Proving the ground-state spin of a linear trimer of face-sharing t₂g ions with 15 electrons as the crystal field varies

The cluster has nine orbitals and 15 electrons, with model parameters in eV:
- ions A, B and C: orbitals a, e and e′ at ε = 0, with e and e′ raised by 0.5; U = 4, J = 0.8
Each atom has Σ εᵢnᵢ + U Σ nᵢ↑nᵢ↓, plus Kanamori's (U − 5J/2)nᵢnⱼ − 2J Sᵢ·Sⱼ + J(c†ᵢ↑c†ᵢ↓cⱼ↓cⱼ↑ + h.c.) for each pair of its orbitals. The hopping −t Σσ (c†ᵢσ cⱼσ + h.c.) has t = 0.8 for A(a)–B(a) and B(a)–C(a); t = −0.2 for A(e)–B(e), A(e′)–B(e′), B(e)–C(e) and B(e′)–C(e′).

Let H(λ) be this Hamiltonian with λ eV added to the levels of A(a), B(a) and C(a). E(S) is the finite model's lowest energy with 15 electrons and total spin S. Which spin is lowest at each point of 0 ≤ λ ≤ 1?

Lower bounds are rounded down, intervals where the spin is proved are rounded inwards, and those that contain a crossing outwards. Percentages come from the printed intervals.

Values on a grid prove nothing in between, but each E is a minimum of functions linear in λ, and so is concave. It therefore lies above the chord through any two lower bounds, between their points, and below the straight line ⟨H(λ)⟩ of any one trial state, whose slope is that state's occupation of the raised orbitals. The lower bounds below come from verified Cholesky factorizations (the numbers of multiplets are 240 for S = 1/2 and 84 for S = 3/2; 0.1 s in all), and the lines from the lowest state at each point, rounded upwards.

λ | E(1/2) ≥ | line above E(1/2) | E(3/2) ≥ | line above E(3/2)
0 | 76.3139 | 76.314 + 5.0001λ | 76.2345 | 76.2346 + 5.0001λ
0.2 | 77.2724 | 76.469 + 4.0176λ | 77.2345 | 76.2346 + 5.0001λ
0.4 | 78.0748 | 76.4713 + 4.0091λ | 78.2345 | 76.2346 + 5.0001λ
1 | 80.1263 | 77.1143 + 3.0121λ | 80.7719 | 76.772 + 4.0001λ

The lines above E(1/2) from λ = 0.4 and 1 meet at λ ≈ 0.64493, at a height of 79.0569. The rival chord, under E(3/2), is at 79.2703 there and clears both ends too, so S = 1/2 on that whole interval. Between λ = 0.2 and 0.4, the chord under E(1/2) minus the line 76.2346 + 5.0001λ above E(3/2) goes from 0.03778 to −0.15984, which gives S = 3/2 from 0.2 up to 0.23823. Between λ = 0.4 and 0.2, the chord under E(3/2) minus the line 76.4713 + 4.0091λ above E(1/2) goes from 0.15956 to −0.03862, which gives S = 1/2 from 0.4 down to 0.239. The points were chosen one at a time, each near the middle of a long stretch that was still open. Using every interval's chords and the lines from its two ends, they decide this much:

point added | proved | share of the range left open
0 and 1 | S = 3/2 on (0, 0.06); S = 1/2 on (0.58, 1) | 52%
0.4 | S = 3/2 on (0, 0.13); S = 1/2 on (0.24, 1) | 11%
0.2 | S = 3/2 on (0, 0.23823); S = 1/2 on (0.23871, 1) | 0.048%

The quartet and the doublet cross somewhere in 0.23823 ≤ λ ≤ 0.23871. At λ = 0.2 their lines' slopes are 5.0001 and 4.0176, so raising λ favours the doublet.